A pseudospin-9/2 Bose gas with collision energies 0, 1, 1, 3, 5: bounds for all particle numbers

N bosons share the 10 states of a pseudospin f = 9/2, such as the lowest Landau level of a sphere with 9 vortices. With n_F the number of pairs of total spin F = 1, 3, 5, 7, 9,
H = n₃ + n₅ + 3 n₇ + 5 n₉.
Bound the ground-state energy E_N for every N, and the energy per pair e = lim 2E_N/N².

After allowing for any numerical error, bounds are rounded outwards (lower ones down, upper ones up), and the certificate's constant and x_F terms down. Gaps and percentages come from the printed numbers.

The energy per pair is linear in the fractions x_F of pairs with each F, and any condensate bounds it from above. In one Zeeman state the x_F are squared Clebsch–Gordan coefficients, and the energies are about 5 for |9/2⟩, 4.059 for |7/2⟩, 3.201 for |5/2⟩, 2.935 for |3/2⟩ and 2.684 for |1/2⟩. The lowest has x = (5/33, 20/143, 2/13, 1400/7293, 882/2431). Among all superpositions of two Zeeman states, the following have the two lowest interior minima. The state √p |9/2⟩ + √(1 − p) |−5/2⟩ has 5 p² + (3537/1105) (1 − p)² + (6040/2431) p(1 − p), which is at most 2.5299 at p = 0.343. The state √p |7/2⟩ + √(1 − p) |−7/2⟩ has (69/17) p² + (69/17) (1 − p)² + (1906/935) p(1 − p), which is 2374/935 ≤ 2.5391 at p = 1/2. Varying all 10 amplitudes gives e ≤ 2.5125, with x ≈ (0.0557, 0.0807, 0.3452, 0.2528, 0.2656).

For k = 1, …, 9, the rank-k multipole's square, N + 2 Σ R_k(F) n_F with the 6j symbol R_k(F) = 10{9/2 9/2 F; 9/2 9/2 k}, isn't negative. So G_k = Σ R_k(F) x_F ≥ −1/(N − 1), which tends to 0. Minimizing over the x_F under such conditions bounds e from below. Start from e ≥ 0 at x₁ = 1, and each time impose the violated one that gains most. Bounds come from the unrounded minima.
1. G₁ = (−95 x₁ − 75 x₃ − 39 x₅ + 13 x₇ + 81 x₉)/99 is −95/99 there. Imposing G₁ ≥ 0 gives e ≥ 2.3000, at x₅ = 27/40 and x₉ = 13/40. In its place, G₃ (which was −0.76) would give 0.6268, G₈ (which was −0.45) would give 0.4814 and G₅ (which was −0.39) would give 0.4662.
2. G₅ = (−338 x₁ + 387 x₃ − 339 x₅ + 376 x₇ + 36 x₉)/858 is −0.253 there. Imposing G₅ ≥ 0 gives e ≥ 2.4047, at x₅ ≈ 0.452, x₇ ≈ 0.393 and x₉ ≈ 0.155. In its place, G₂ (which was −0.017) would give 2.3094.
3. G₂ = (58 x₁ + 23 x₃ − 19 x₅ − 32 x₇ + 36 x₉)/66 is −0.236 there. Imposing G₂ ≥ 0 gives e ≥ 2.5113, at x₁ ≈ 0.136, x₅ ≈ 0.277, x₇ ≈ 0.350 and x₉ ≈ 0.237.
All 9 now hold. As Σ x_F = 1,
x₃ + x₅ + 3 x₇ + 5 x₉ ≥ 2.51138 + 2.6997 G₁ + 0.80498 G₅ + 0.45099 G₂ + 0.01359 x₃,
so for every N, 2.51138 N(N − 1) − 3.95567 N ≤ 2E_N ≤ 2.5125 N(N − 1). This certificate is rounded.

Unrounded, the best condensate has, for k ≤ 8, G₁ ≈ 0, G₂ ≈ 1.1×10⁻⁵, G₃ ≈ 0.13, G₄ ≈ 0.092, G₅ ≈ 3.4×10⁻⁶, G₆ ≈ 0.11, G₇ ≈ 0.16, G₈ ≈ 0.10. With its energy rounded up to 2.5125, the excess of 0.00112 over 2.51138 comes from the certificate's terms (multiplier times value in the unrounded state), led by 0.01359·0.0807 for x₃ (98%). The other 2% is rounding and smaller terms.

Any q of the bosons have at least the q-particle ground energy, so that energy per pair also bounds e. It can be taken for the plain H, or after subtracting the best multiples of the G_k.
q | levels | e ≥, plain | e ≥, with G_k | gap | time
2 | 5 | 0.0000 | 2.5113 | 0.33% | <1 ms
3 | 15 | 0.9999 | 2.5113 | 0.33% | 0.1 s
4 | 43 | 1.4176 | 2.5113 | 0.33% | 0.2 s
6 | 227 | 1.8821 | 2.5114 | 0.31% | 0.6 s
8 | 910 | 2.0519 | 2.5115 | 0.28% | 2 s
Gaps are shares of 158/55 − 2.5125, the gain over the mean pair energy. So 2.5115 ≤ e ≤ 2.5125, with the lower bound from the row q = 8, whose own certificate isn't printed. With the energy capped at that upper bound, the linear program proves that the optimal condensate has 0.054 ≤ x₁ ≤ 0.137 and a spin per boson, √(24.75 G₁), of at most 0.11.

At finite N, the bounds on E_N are:
N | ≥ (same certificate) | ≥ (linear program at this N) | ≤ (diagonalization) | ≤ (condensate)
5 | 15.2 | 15.2 | 17.9 | 25.2
6 | 25.8 | 25.8 | 28.3 | 37.7
8 | 54.4 | 54.4 | 57.5 | 70.4
9 | 72.6 | 72.6 | 76.5 | 90.5
12 | 142.0 | 142.0 | 146.7 | 165.9